Quantum free energy of scalar vibrations on the stacked triangular lattice with two types of bond at T = 1/4

The infinite stacked triangular lattice has a site at each integer (r₁,r₂,r₃). Sites that differ by (1,0,0) or (0,1,0) share a bond of type 1, and those that differ by (0,0,1) or (1,−1,0) share a bond of type 2. Each site has one displacement u, with mass 1. Bonds have energy ½κ(u − u′)², with κ = 3 on type 1 and 1 on type 2. With ħ and Boltzmann's constant 1, bound W, the excess of the quantum over the classical free energy per mode.

Bounds are rounded outwards (lower ones down, upper ones up), and the gaps between them come from the printed numbers.

W is the mean of g = T ln(sinh y/y), y = 2√x, over the eigenvalues x = ω² of D, the matrix of force constants. As a sum of T ln(1 + x/ν²) over Matsubara frequencies ν, g(x) has derivatives of alternating sign. The largest absolute row sum of D is 32, so x ≤ 32.

Summing the squares in a row of Dᵏ gives the diagonal of D²ᵏ.
D²: 16² + 4×3² + 4×1² = 296; D⁴: 296² + 4×90² + 2×32² + 2×18² + 2×14² + 4×9² + 12×6² + 4×2² + 4×1² = 123880.

For k = 0, 1, …, the moments mₖ = ⟨xᵏ⟩ begin 1, 16, 296, 5908, 123880, 2693096, 60228596, 1378394936. The means of (32 − x)xᵏ begin 16, 216, 3564, 65176, 1271064, 25950476.

A Gauss, Radau or Lobatto rule replaces the spectrum by a few weighted nodes with the same moments up to order K, fixing none, one or both ends of x's range as nodes. The others are the roots of a polynomial that is orthogonal under the weight which vanishes at those ends. The rule integrates a Hermite interpolant of g, whose remainder has one sign, so rules with a node at 0 give lower bounds and the others upper bounds.
K = 1: Lobatto gives (1/2) g(0) + (1/2) g(32), so W ≥ 1.024.
   Gauss gives g(16), so W ≤ 1.307.
K = 2: Radau gives (5/37) g(0) + (32/37) g(37/2), so W ≥ 1.244.
   Radau gives (32/37) g(27/2) + (5/37) g(32) ≈ 1.008 + 0.277, so W ≤ 1.285.
K = 3: Lobatto gives (1/11) g(0) + (288/341) g(33/2) + (2/31) g(32) ≈ 0 + 1.1267 + 0.1322, so W ≥ 1.258.
   Gauss, from the roots of 10x² − 293x + 1728, gives 0.3956 g(8.183) + 0.6044 g(21.12) ≈ 0.325 + 0.949, so W ≤ 1.274.
K = 4: Radau, from the roots of 432x² − 14582x + 110251, gives 0.0436368 g(0) + 0.491118 g(11.434) + 0.465245 g(22.32) ≈ 0 + 0.5105 + 0.7572, so W ≥ 1.2677.
   Radau, from the roots of 648x² − 17062x + 85995, gives 0.3007 g(6.792) + 0.675679 g(19.5379) + 0.023634 g(32) ≈ 0.21561 + 1.00809 + 0.04842, so W ≤ 1.2722.
K = 5: Lobatto, from the roots of 17199x² − 528282x + 3527014, gives 0.03208 g(0) + 0.39406 g(9.8086) + 0.561519 g(20.9073) + 0.012345 g(32) ≈ 0 + 0.36803 + 0.87577 + 0.02529, so W ≥ 1.2690.
   Gauss, from the roots of 4811x³ − 210786x² + 2645718x − 8362220, gives 0.17416 g(4.7866) + 0.52583 g(15.313) + 0.30001 g(23.714) ≈ 0.0961 + 0.6672 + 0.5078, so W ≤ 1.2711.
K = 6: Radau, from the roots of 418111x³ − 20296074x² + 296672956x − 1231348779, gives 0.01788 g(0) + 0.2386 g(7.078) + 0.5205518 g(17.02285) + 0.22298 g(24.441) ≈ 0 + 0.17633 + 0.70901 + 0.38482, so W ≥ 1.27016.
   Radau, from the roots of 905137x³ − 36691230x² + 419671348x − 1179667285, gives 0.1415554 g(4.182611) + 0.457379 g(13.8407) + 0.395989 g(22.5134) + 0.0050765 g(32) ≈ 0.070362 + 0.542053 + 0.648066 + 0.010400, so W ≤ 1.27089.

Gaps are relative to the last row's midpoint, W ≈ 1.27, and some odd K are skipped.
K | W ≥ | W ≤ | gap/W
6 | 1.27016 | 1.27089 | 0.057%
7 | 1.27035 | 1.27071 | 0.028%
8 | 1.27051 | 1.27067 | 0.013%
10 | 1.270586 | 1.270621 | 0.0028%
12 | 1.2706013 | 1.2706098 | 0.00067%
14 | 1.2706048 | 1.2706071 | 0.00018%
15 | 1.2706052 | 1.2706065 | 0.00010%
These rules and 16 exact moments took 0.1 s. The Wigner–Kirkwood series begins 8/3 − 296/45 + 13504/405 − 198208/945 ≈ −180.3, with growing terms. At K = 8, knowing only x ≤ 64 gives W ≤ 1.27069, and having no ceiling W ≤ 1.27071, which multiply the gap by 1.1 and 1.3.

The derivatives of √x and ln x alternate too, so the K = 15 rules put the zero-point energy per mode at 1.94791 ≤ ⟨ω⟩/2 ≤ 1.94827. For the classical free energy T⟨ln(ω/T)⟩ they give only the upper bound 0.6776, since the lower rule has a node at ω = 0.